An angle-dependent inverse-square term in two dimensions

(a) In polar coordinates in two dimensions, let K = −∇² − 2/r + V(θ)/r² with V = 2 + (1/4) cos θ + (1/2) cos 2θ (ħ²/2m = 1). Decide whether K is bounded below, and if so enclose its lowest energy E₀.
(b) As in (a), with V = 2 + cos θ + (1/2) cos 2θ.
(c) As in (a), with V = 8 + 9 cos θ + (1/2) cos 2θ.

Bounds are rounded outwards (lower ones down, upper ones up). Gaps and percentages come from the rounded numbers as printed.

(a) Let Λ be the lowest level of the angular operator H = −d²/dθ² + V. The radial problem has Λ/r², so by Hardy's inequality K is bounded below if Λ > 0, and not if Λ < 0. The ground state of H has no node, so work among states even in θ. With c = cos θ ∈ [−1, 1], V = c² + c/4 + 3/2.

For real W(θ), integrating ‖ψ′ + Wψ‖² by parts gives H = A†A + U, with A = d/dθ + W and U = V + W′ − W². As A†A ≥ 0, Λ ≥ inf U, and a number lies under U if the difference can be written with no negative term. With W = (bc + a) sin θ, U = b²c⁴ + 2abc³ + (a² − b² + 2b + 1)c² + (−2ab + a + 1/4)c − a² − b + 3/2, and inf U is largest near a = −0.155 and b = −0.466. For W = (−9c/20 − 3/20) sin θ,
  W′ = −9c²/10 − 3c/20 + 9/20 and W² = −81c⁴/400 − 27c³/200 + 9c²/50 + 27c/200 + 9/400
  U = 81c⁴/400 + 27c³/200 − 2c²/25 − 7c/200 + 771/400
  U − 191/100 = (81/400)(c² + c/3 − 1/4)² + (1 − c)(c/800 + 1/400) + 3/1280 ≥ 0
so Λ ≥ 191/100 = 1.91.

Take ψ = 1 − 3c/20 − c²/5, so that ψ′ = (2c/5 + 3/20) sin θ. Averaging over the normalized measure, ⟨cⁿ⁺²⟩/⟨cⁿ⟩ = (n + 1)/(n + 2) and odd moments vanish, so ⟨c²⟩ = 1/2, ⟨c⁴⟩ = 3/8 and ⟨c⁶⟩ = 5/16. Then
  norm = ⟨c⁴/25 + 3c³/50 − 151c²/400 − 3c/10 + 1⟩ = 3/200 − 151/800 + 1 = 661/800
  kinetic = ⟨−4c⁴/25 − 3c³/25 + 11c²/80 + 3c/25 + 9/400⟩ = −3/50 + 11/160 + 9/400 = 1/32
  potential = ⟨c⁶/25 + 7c⁵/100 − 121c⁴/400 − 487c³/1600 + 287c²/800 − c/5 + 3/2⟩ = 1/80 − 363/3200 + 287/1600 + 3/2 = 5051/3200
and Λ ≤ (1/32 + 5051/3200)/(661/800) = 5151/2644 < 1.948185.

So K is bounded below. Its Friedrichs extension has E₀ = −4/(1 + 2√Λ)², which increases with Λ: E₀ ≥ −4/(1 + 2√(191/100))² = −4/(1 + √191/5)² > −0.282325 and E₀ ≤ −4/(1 + 2√(5151/2644))² < −0.278244.

So −0.282325 ≤ E₀ ≤ −0.278244, a gap of 1.5% of the binding energy. Numerically (uncertified) E₀ ≈ −0.2782917. On the same scale the lower bound misses it by 1.4%, and the upper by 0.017%.

(b) With c = cos θ ∈ [−1, 1], V = c² + c + 3/2.

With W = (bc + a) sin θ, U = b²c⁴ + 2abc³ + (a² − b² + 2b + 1)c² + (−2ab + a + 1)c − a² − b + 3/2, and inf U is largest near a = −0.539 and b = −0.415. For W = (−2c/5 − 13/25) sin θ,
  W′ = −4c²/5 − 13c/25 + 2/5 and W² = −4c⁴/25 − 52c³/125 − 69c²/625 + 52c/125 + 169/625
  U = 4c⁴/25 + 52c³/125 + 194c²/625 + 8c/125 + 2037/1250
  U − 81/50 = (c + 1)[(289/3750)(c + 6/17)² + c²(4c/25 + 671/3750)] ≥ 0
so Λ ≥ 81/50 = 1.62.

Take ψ = 1 − 2c/3, so that ψ′ = (2/3) sin θ. Averaging over the normalized measure, ⟨cⁿ⁺²⟩/⟨cⁿ⟩ = (n + 1)/(n + 2) and odd moments vanish, so ⟨c²⟩ = 1/2 and ⟨c⁴⟩ = 3/8. Then
  norm = ⟨4c²/9 − 4c/3 + 1⟩ = 2/9 + 1 = 11/9
  kinetic = ⟨−4c²/9 + 4/9⟩ = −2/9 + 4/9 = 2/9
  potential = ⟨4c⁴/9 − 8c³/9 + c²/3 − c + 3/2⟩ = 1/6 + 1/6 + 3/2 = 11/6
and Λ ≤ (2/9 + 11/6)/(11/9) = 37/22 < 1.6819.

So K is bounded below. Its Friedrichs extension has E₀ = −4/(1 + 2√Λ)², which increases with Λ: E₀ ≥ −4/(1 + 2√(81/50))² = −4/(1 + 9√2/5)² > −0.3182 and E₀ ≤ −4/(1 + 2√(37/22))² < −0.3097.

So −0.3182 ≤ E₀ ≤ −0.3097, a gap of 2.7% of the binding energy. Numerically (uncertified) E₀ ≈ −0.31043. On the same scale the lower bound misses it by 2.5%, and the upper by 0.24%.

(c) With c = cos θ ∈ [−1, 1], V = c² + 9c + 15/2.

With W = (bc + a) sin θ, U = b²c⁴ + 2abc³ + (a² − b² + 2b + 1)c² + (−2ab + a + 9)c − a² − b + 15/2, and inf U is largest near a = −2.42 and b = −0.588. For W = (−7c/12 − 29/12) sin θ,
  W′ = −7c²/6 − 29c/12 + 7/12 and W² = −49c⁴/144 − 203c³/72 − 11c²/2 + 203c/72 + 841/144
  U = 49c⁴/144 + 203c³/72 + 16c²/3 + 271c/72 + 323/144
  U − 4/3 = (c + 1)[(c + 2/3)²(49c/144 + 875/432) + (c/432 + 37/3888)] ≥ 0
so Λ ≥ 4/3 > 1.3333.

Take ψ = 1 − 4c + 3c², so that ψ′ = (4 − 6c) sin θ. Averaging over the normalized measure, ⟨cⁿ⁺²⟩/⟨cⁿ⟩ = (n + 1)/(n + 2) and odd moments vanish, so ⟨c²⟩ = 1/2, ⟨c⁴⟩ = 3/8 and ⟨c⁶⟩ = 5/16. Then
  norm = ⟨9c⁴ − 24c³ + 22c² − 8c + 1⟩ = 27/8 + 11 + 1 = 123/8
  kinetic = ⟨−36c⁴ + 48c³ + 20c² − 48c + 16⟩ = −27/2 + 10 + 16 = 25/2
  potential = ⟨9c⁶ + 57c⁵ − 253c⁴/2 + 10c³ + 94c² − 51c + 15/2⟩ = 45/16 − 759/16 + 47 + 15/2 = 79/8
and Λ ≤ (25/2 + 79/8)/(123/8) = 179/123 < 1.4553.

So K is bounded below. Its Friedrichs extension has E₀ = −4/(1 + 2√Λ)², which increases with Λ: E₀ ≥ −4/(1 + 2√(4/3))² = −4/(1 + 4√3/3)² > −0.3653 and E₀ ≤ −4/(1 + 2√(179/123))² < −0.3434.

So −0.3653 ≤ E₀ ≤ −0.3434, a gap of 6.1% of the binding energy. Numerically (uncertified) E₀ ≈ −0.36141. On the same scale the lower bound misses it by 1.1%, and the upper by 5.0%.